Laser alignment of oxirane at 1000 GW/cm²

Treat oxirane (SMILES C1CO1) as a rigid rotor with polarizabilities 4.85, 3.89 and 3.95 Å³ along its principal axes of inertia a, b and c (B3LYP/def2-SVPD), in a linearly polarized, nonresonant laser. With no angular momentum about the polarization, a state is a function of the polarization's direction n = (x, y, z) in that frame. In GHz, with L = −i n×∇ on the unit sphere, rounded rotational constants, a coupling of 0.3163 per Å³·GW/cm² and an isotropic shift dropped,

H = 26 L_x² + 22 L_y² + 14.2 L_z² − 304x² − 19z².

Ignoring nuclear spin, bound the ground level E, the distance δ to the lowest level that is odd under n → −n, and the alignment ⟨x²⟩. All claims are about this model, not about experiment.

Bounds, including derived ones, are rounded outwards (lower ones down, upper ones up). Percentages come from the printed numbers.

Write X = x², Y = y² and Z = z², so that X + Y + Z = 1. Since ‖(iL_x − w·yz)ψ‖² ≥ 0, L_x² ≥ w(Z − Y) − w²YZ for any real w, and cyclically for the other axes. The choices w = (0.7, 3.11, −3.83) give

26 L_x² ≥ 18.2(Z − Y) − 12.74YZ,
22 L_y² ≥ 68.42(X − Z) − 212.7862ZX,
14.2 L_z² ≥ −54.386(Y − X) − 208.29838XY,

so H ≥ U ≈ −181.19X − 72.59Y − 69.22Z − 12.74YZ − 212.79ZX − 208.3XY. A quadratic on a triangle is lowest at a corner, or at a stationary point of an edge or of the inside. The corners give −181.19, −72.59 and −69.22, and the stationary points −74.31 at (0, 0.632, 0.368), −193.13 at (0.763, 0, 0.237), −193.12 at (0.761, 0.239, 0) and −193.31 at (0.758, 0.119, 0.122). Hence E ≥ −193.4, where the potential alone gives −304.

The table shows what each square is worth, with the other w's optimized again. If the w's add to zero, U is the local energy of the exponential of a quadratic form, as in Barta's method. Slack is the distance to the best upper bound below, −179.3719225, relative to the zero-point energy 125.

choice | bound | slack
all three free | −193.4 | 11%
sum zero: (0.71, 3.1, −3.81) | −193.4 | 11%
without 26 L_x² | −193.7 | 11%
without 22 L_y² | −235.6 | 45%
without 14.2 L_z² | −224.3 | 36%

Here the third free parameter gains almost nothing over Barta's form.

From above, |x|³ has ⟨x²⟩ = 7/9 and energy 36.2·9/5 − 304·7/9 − 19/9, so E ≤ −173.3, too high by 4.9% of the zero-point energy. To converge, keep the spherical harmonics of one parity up to degree J (Ritz's upper bound), and among the rest replace the potential by −304. That lowers H and leaves only degree J + 2 coupled, while higher degrees lie above 14.2(J + 4)(J + 5) − 304.

J (even, odd) | E | odd level | δ | time
0, 1 | [−252, −107] | [−205, −149] | [−98, 103] | 10 ms
2, 3 | [−183.4, −173.4] | [−177.6, −175.9] | [−5, 8] | 10 ms
4, 5 | [−179.41, −179.24] | [−177.098, −177.081] | [2.14, 2.33] | 10 ms
6, 7 | [−179.37205, −179.37109] | [−177.094759, −177.094700] | [2.2763, 2.2774] | 20 ms
8, 9 | [−179.3719251, −179.3719225] | [−177.09475237, −177.09475224] | [2.27717, 2.27718] | 20 ms

This passes the three squares at J = 2. Without the laser δ would be 36.2, so it is now 0.063 of that. E is concave in the coefficient 304 of −x², with slope −⟨x²⟩. It is at least −177.1577 at 301 and −181.5912 at 307, and at most −179.3719 midway. So (−177.1577 + 179.3719)/3 ≤ ⟨x²⟩ ≤ (−179.3719 + 181.5912)/3, and the a axis of oxirane has 0.7380 ≤ ⟨x²⟩ ≤ 0.7398. The last Ritz state has means (0.739, 0.119, 0.142) for (X, Y, Z), uncertified.

Gaps and ratios use the printed bounds unless stated. Intermediate decimals and uncertified values are each rounded from full precision.